How much charge puts OLi¹⁰⁺'s 1sσ level at −50?

An electron in ℝ³ has H = −½Δ − λ(8/r_A + 3/r_B) in atomic units, with A and B fixed 0.3 apart. 1sσ is the lowest level with axial angular momentum 0. We enclose the coupling λ at which its energy is −50.

Bounds are rounded outwards (lower ones down, upper ones up), and the denominator ⟨P·WP⟩ is rounded down. Gaps come from the printed bounds.

Put ξ = (r_A+r_B)/0.3, η = (r_B−r_A)/0.3 and ψ = e^(−1.5ξ)P(ξ,η). Times 2r_Ar_B, the equation becomes LP = λWP, with W = 3.3ξ + 1.5η ≥ 1.8 and
LP = −(ξ²−1)(P_ξξ − 3P_ξ) − 2ξ(P_ξ − 1.5P) − (1−η²)(P_ηη − 2.25P) + 2ηP_η.
L is symmetric for the weight e^(−3ξ), under which ξ and η are independent, with ⟨ξ⟩ = 4/3, ⟨ξ²⟩ = 17/9, ⟨η²⟩ = 1/3, ⟨η⁴⟩ = 1/5, ⟨η⁶⟩ = 1/7, ⟨η⁸⟩ = 1/9 and ⟨η¹⁰⟩ = 1/11.

λ is the lowest eigenvalue of this problem, and Temple's bound needs a floor ρ under the second. The values of 1/λ are the eigenvalues of the attraction relative to −½Δ + 50. For one charge Z they are (1/10)Z times 1 (once), 1/2, 1/3, …, from hydrogen's levels at m = 0. By Weyl's inequality, the sum's second is at most A's second plus B's first. So 1/λ₂ ≤ (4/5)(1/2) + (3/10)(1), and ρ = 10/7 will do. Adding the two top ones already gives λ ≥ 10/11.

L acts as
L(1) = 2.25 + 3ξ − 2.25η²,
L(η) = 4.25η + 3ξη − 2.25η³,
L(η²) = −2 + 8.25η² + 3ξη² − 2.25η⁴,
L(η³) = −6η + 14.25η³ + 3ξη³ − 2.25η⁵,
so P = 4 + 4η + 3η² + η³ has LP = 3 + 12ξ + 11η + 12ξη + 15.75η² + 9ξη² + 5.25η³ + 3ξη³ − 6.75η⁴ − 2.25η⁵ and WP = 13.2ξ + 6η + 13.2ξη + 6η² + 9.9ξη² + 4.5η³ + 3.3ξη³ + 1.5η⁴.
Then ⟨P·LP⟩/⟨P·WP⟩ ≈ 188.943/171.540, the mean, is between 1.1014 and 1.1015, so λ ≤ 1.1015. The residual f = LP − 1.1WP is
3 − 2.52ξ + 4.4η − 2.52ξη + 9.15η² − 1.89ξη² + 0.3η³ − 0.63ξη³ − 8.4η⁴ − 2.25η⁵.
Averaged over η, f² is about 24.320 − 35.108ξ + 13.049ξ², and its exact coefficients give ⟨f²⟩ ≤ 2.16. The variance is at most ⟨f²/W⟩/⟨P·WP⟩, and W ≥ 1.8 puts that under 2.16/(1.8×171.540) ≤ 0.00700. Temple's bound, mean − variance/(ρ − mean), is λ ≥ 1.1014 − 0.00700/(10/7 − 1.1015) ≥ 1.079.

Goerisch's device recovers what W ≥ 1.8 wastes: for any polynomial w, ⟨f²/W⟩ ≤ 2⟨fw⟩ − ⟨Ww²⟩ + ⟨(f−Ww)²⟩/1.8. From 1.20 at w = 0, the best w of degrees (0,1) in ξ and η gives 1.16 (λ ≥ 1.0807), (1,2) gives 0.634 (λ ≥ 1.0900), (1,4) gives 0.429 (λ ≥ 1.0937), (2,6) gives 0.384 (λ ≥ 1.0945) and (4,8) gives 0.377 (λ ≥ 1.0946).

At w = 0, dropping any term but the 4 from 4 + 4η + 3η² + η³ leaves [0.44, 1.21] without 4η, [0.66, 1.14] without 3η² and [1.028, 1.106] without η³.

Lehmann's method maximizes Temple's bound over all P of given degrees in ξ and η, still with ρ = 10/7. The small w has the same degrees as P, and the large w, which the gap refers to, one more in ξ and two more in η. Each row raises whichever degree turns out to help more.
degrees | λ ≥ (small w) | λ ≥ (large w) | λ ≤ | gap/λ | time
(0,0) | 0.099 | 0.744 | 1.250 | 46% | 1 ms
(0,1) | 0.797 | 0.977 | 1.135 | 14% | 2 ms
(0,2) | 1.048 | 1.077 | 1.104 | 2.5% | 3 ms
(0,3) | 1.0835 | 1.0943 | 1.1012 | 0.63% | 4 ms
(1,3) | 1.0958 | 1.0979 | 1.1001 | 0.20% | 10 ms
(1,4) | 1.09924 | 1.09964 | 1.09992 | 0.025% | 20 ms
(2,4) | 1.099690 | 1.099796 | 1.099893 | 0.0088% | 40 ms
(2,5) | 1.099844 | 1.099871 | 1.099889 | 0.0016% | 50 ms
(3,5) | 1.0998787 | 1.0998836 | 1.0998877 | 0.00037% | 0.1 s

By scaling, charges 8 and 3 at the distance 0.3λ have the energy (−50)/λ². By the virial theorem, distance times energy falls as they part, so OLi¹⁰⁺ at 0.3 has 1sσ above (−50)/1.099883 ≥ −45.46.